A particle in a heptomino

A B · ·
C · · ·
D E F G

A to G are unit squares. Bound the lowest eigenvalue λ of the continuum −∇² in the lettered region, with ψ = 0 on its walls. Then bound the probabilities of some well-occupied squares.

Bounds, including those on probabilities, are rounded outwards (lower ones down, upper ones up). Gaps and the probabilities' ranges come from the printed bounds.

Enlarging the region lowers λ, so the enclosing 4×3 box gives λ ≥ π²(1/16 + 1/9) ≥ 1.713. Rounding it into a disc of the same area 7 also lowers it (Faber–Krahn), so λ ≥ 2.4048²π/7 ≥ 2.595. Along a wall-to-wall chord of length ℓ, the kinetic energy is at least π²/ℓ² per unit probability. Summed over the axis-parallel chords through a point, 1/ℓ² is 1/16 + 1/9 = 25/144 in D; 1/9 + 1/4 = 13/36 in A; 1/16 + 1 = 17/16 in E, F and G; 1/9 + 1 = 10/9 in C; 1/4 + 1 = 5/4 in B. So λ ≥ 25π²/144 ≥ 1.713.

The inscribed 4×1 rectangle DEFG gives λ ≤ 17π²/16 ≤ 10.49. A better trial state mixes the normalized ground states of three rectangles, each extended by zero: u₁ on DEFG (4×1, level 10.49), u₂ on ACD (1×3, level 10.97) and u₃ on AB (2×1, level 12.34). Where they overlap, (∫uᵢuⱼ, ∫∇uᵢ·∇uⱼ) is (0.0859, 0.148) for u₁u₂; (0.214, 0.767) for u₂u₃. These are rounded to the safe side, and ψ = 9u₁ + 10u₂ + 5u₃ has ∫ψ² ≥ 242.862 and ∫|∇ψ|² ≤ 2358.53, so λ ≤ 9.712.

Hersch's method gives each shared edge its own number p, and adds p∫ψ² over that edge to the energy on one side and −p∫ψ² on the other, which changes nothing in total. Each square then separates into intervals with these Robin coefficients at their ends (∞ at walls), and λ is at least the lowest square's level. The table gives each interval's two coefficients and its ground state, with rounded constants and coordinates measured within the square, and adds up the exact levels, each rounded down.

square | x ends: ground state | y ends: ground state | level ≥
A | (∞, 1.5): sin(2.17x) | (0.6, ∞): sin(1.88(1−y)) | 4.72 + 3.53 = 8.25
B | (−1.5, ∞): sinh(1.29(1−x)) | (∞, ∞): sin(πy) | −1.66 + 9.86 = 8.20
C | (∞, ∞): sin(πx) | (−0.8, −0.6): cosh(1.26(1−y) − 0.52) | 9.86 − 1.60 = 8.26
D | (∞, 1.2): sin(2.09x) | (∞, 0.8): sin(1.96y) | 4.37 + 3.83 = 8.20
E | (−1.2, 1.3): sinh(1.19(1−x) + 1.6) | (∞, ∞): sin(πy) | −1.42 + 9.86 = 8.44
F | (−1.3, 1.5): sinh(1.28(1−x) + 1.3) | (∞, ∞): sin(πy) | −1.66 + 9.86 = 8.20
G | (−1.5, ∞): sinh(1.29(1−x)) | (∞, ∞): sin(πy) | −1.66 + 9.86 = 8.20

Hence λ ≥ 8.20, set by B, D, F and G. Subdividing tightens this. Each row below uses the optimal p on its grid for the lower bound, and Rayleigh–Ritz with piecewise biquadratic functions for the upper one. Graded parts grow as 1:3:5:… from both ends.

parts per side | numbers p | functions | lower | upper | gap/upper | time
1 | 6 | 13 | 8.27 | 9.22 | 10% | 6 ms
2 equal | 40 | 81 | 8.47 | 9.07 | 6.6% | 10 ms
4 equal | 192 | 385 | 8.72 | 8.99 | 3.0% | 20 ms
8 equal | 832 | 1665 | 8.85 | 8.97 | 1.3% | 70 ms
8 graded | 832 | 1665 | 8.901 | 8.959 | 0.65% | 80 ms
16 graded | 3456 | 6913 | 8.940 | 8.957 | 0.19% | 0.4 s

The certificate's 8.20 closes 88% of the gap between Faber–Krahn's 2.595 and the upper bound 8.957.

Add a potential ±v where the ground state has probability P. As a trial state it gives λ(±v) ≤ λ ± vP, so with λ ≤ 8.957, Hersch's lower bounds on λ(+v) and λ(−v) confine P.

place | v | λ(+v) ≥ | λ(−v) ≥ | proved range of P | best trial state
D | 0.5 | 9.065 | 8.754 | 21.6% to 40.6% | 31.1%
C | 1 | 9.179 | 8.616 | 22.2% to 34.1% | 28.0%
A | 0.5 | 9.016 | 8.799 | 11.8% to 31.6% | 21.1%
E | 1 | 9.028 | 8.758 | 7.1% to 19.9% | 12.9%